10 to 54 fermions held together by anharmonic springs

N identical fermions move in the three-dimensional continuum at zero total momentum, with H = Σpᵢ²/2m + Σv(rᵢⱼ) over all pairs and v(r) = r² + 0.1 r⁴. Units are ħ = m = 1. They have two spin states. Bound the bottom E of the spectrum when these hold 5 + 5, 6 + 6 or 35 + 19 particles.

Bounds are rounded outwards (lower ones down, upper ones up), with each boson energy in the summary rounded up. Gaps come from the printed numbers.

Pairs. At zero total momentum H is the sum over pairs of ap² + v with a = 2/N (Hall–Post), so an even pair is above that operator's lowest even level, and an odd pair above its lowest odd one. Even pairs outnumber odd ones by at most Σ(column − row) over the Young diagram whose columns are the spin populations.
Stars. H is also half the sum, over each choice of a central particle, of the others moving independently around it in ap² + v with a = 1/(N − 1) (Lévy-Leblond). They must fill its levels by Pauli's rule. Let Fₙ be the sum of the lowest n states; labels such as 1p count the levels within a partial wave. A spin state with n particles then contributes [(N − n)Fₙ + nFₙ₋₁]/2.
Upper bounds come from determinants of oscillator orbitals, the lowest being exp(−r²/2s), filled in the order x, y, z, xx, xy, xz, yy, …. With Q quanta, their internal kinetic energy is (Q + (3/2)(N − 1))/2s, and their potential energy is a sum of Talmi integrals Iₖ, the means of v in the densities r²ᵏ exp(−r²/2s). As v is convex in r², any tangent α + λr² lies below it, and that solvable problem bounds E from the same side (envelope theory).

N = 5 + 5. At a = 1/5 the even and odd levels are at least 1.409 and 2.388. The diagram gives −15, so at least 30 of the 45 pairs are odd, and E ≥ 15 × 1.409 + 30 × 2.388 ≥ 92.7. At a = 1/9 the lowest states are at or above 1.038 (1s), 1.754 (1p ×3) and 2.487 (1d ×5), so E ≥ 5 F₅ + 5 F₄ = 5 × 8.787 + 5 × 6.300 ≥ 75.4. The determinant has Q = 10 and ⟨H⟩ = 11.75/s + (689/64)I₀ + (429/16)I₁ + (23/32)I₂ + (81/16)I₃ + (105/64)I₄. At s = 0.195, I₀, I₁, … ≈ 0.6420, 1.108, 1.605, 2.131, 2.689, so ⟨H⟩ ≈ 60.3 + 53.0 and E ≤ 113.3. The tangent at r = 1.03 has α ≈ −0.1126 and λ ≈ 1.212, so E ≥ 45α + 23.5√(20λ) ≥ 110.6.

N = 6 + 6. At a = 1/6 the even and odd levels are at least 1.281 and 2.169. The diagram gives −24, so at least 45 of the 66 pairs are odd, and E ≥ 21 × 1.281 + 45 × 2.169 ≥ 124.5. At a = 1/11 the lowest states are at or above 0.936 (1s), 1.579 (1p ×3) and 2.237 (1d ×5), so E ≥ 6 F₆ + 6 F₅ = 6 × 10.147 + 6 × 7.910 ≥ 108.3. The determinant has Q = 14 and ⟨H⟩ = 15.25/s + (897/64)I₀ + (609/16)I₁ − (33/32)I₂ + (189/16)I₃ + (201/64)I₄. At s = 0.179, I₀, I₁, … ≈ 0.5851, 1.007, 1.455, 1.928, 2.427, so ⟨H⟩ ≈ 85.20 + 75.43 and E ≤ 160.7. The tangent at r = 1.02 has α ≈ −0.1082 and λ ≈ 1.208, so E ≥ 66α + 30.5√(24λ) ≥ 157.0.

N = 35 + 19. At a = 1/27 the even and odd levels are at least 0.5905 and 0.9926. The diagram gives −747, so at least 1089 of the 1431 pairs are odd, and E ≥ 342 × 0.5905 + 1089 × 0.9926 ≥ 1282. At a = 1/53 the lowest states are at or above 0.4189 (1s), 0.7025 (1p ×3), 0.9895 (1d ×5), 0.9946 (2s), 1.2797 (1f ×7), 1.2881 (2p ×3), 1.5731 (1g ×9), 1.5845 (2d ×5) and 1.5894 (3s), so E ≥ 9.5 F₃₅ + 17.5 F₃₄ + 17.5 F₁₉ + 9.5 F₁₈ = 9.5 × 44.9605 + 17.5 × 43.3711 + 17.5 × 20.0026 + 9.5 × 18.7145 ≥ 1713. The determinant has Q = 147 and ⟨H⟩ = 113.25/s + ⟨V⟩. At s = 0.087, ⟨H⟩ ≈ 1301.72 + 1183.33 and E ≤ 2486. The tangent at r = 0.876 has α ≈ −0.05889 and λ ≈ 1.153, so E ≥ 1431α + 226.5√(108λ) ≥ 2443.

Summary. The first bound puts every pair in the even level. The gap is between the best lower bound and the upper one, relative to the trial state's kinetic energy.
N | no Pauli rule | parity | stars | envelope | upper bound | gap
5 + 5 | 63.4 | 92.7 | 75.4 | 110.6 | 113.3 | 4.5% (envelope)
6 + 6 | 84.5 | 124.5 | 108.3 | 157.0 | 160.7 | 4.3% (envelope)
35 + 19 | 845 | 1282 | 1713 | 2443 | 2486 | 3.3% (envelope)
Subtracting the energy of a Gaussian state of as many bosons proves that antisymmetry costs at least 110.6 − 63.5 = 47.1 for N = 10, 157.0 − 84.7 = 72.3 for N = 12 and 2443 − 846 = 1597 for N = 54.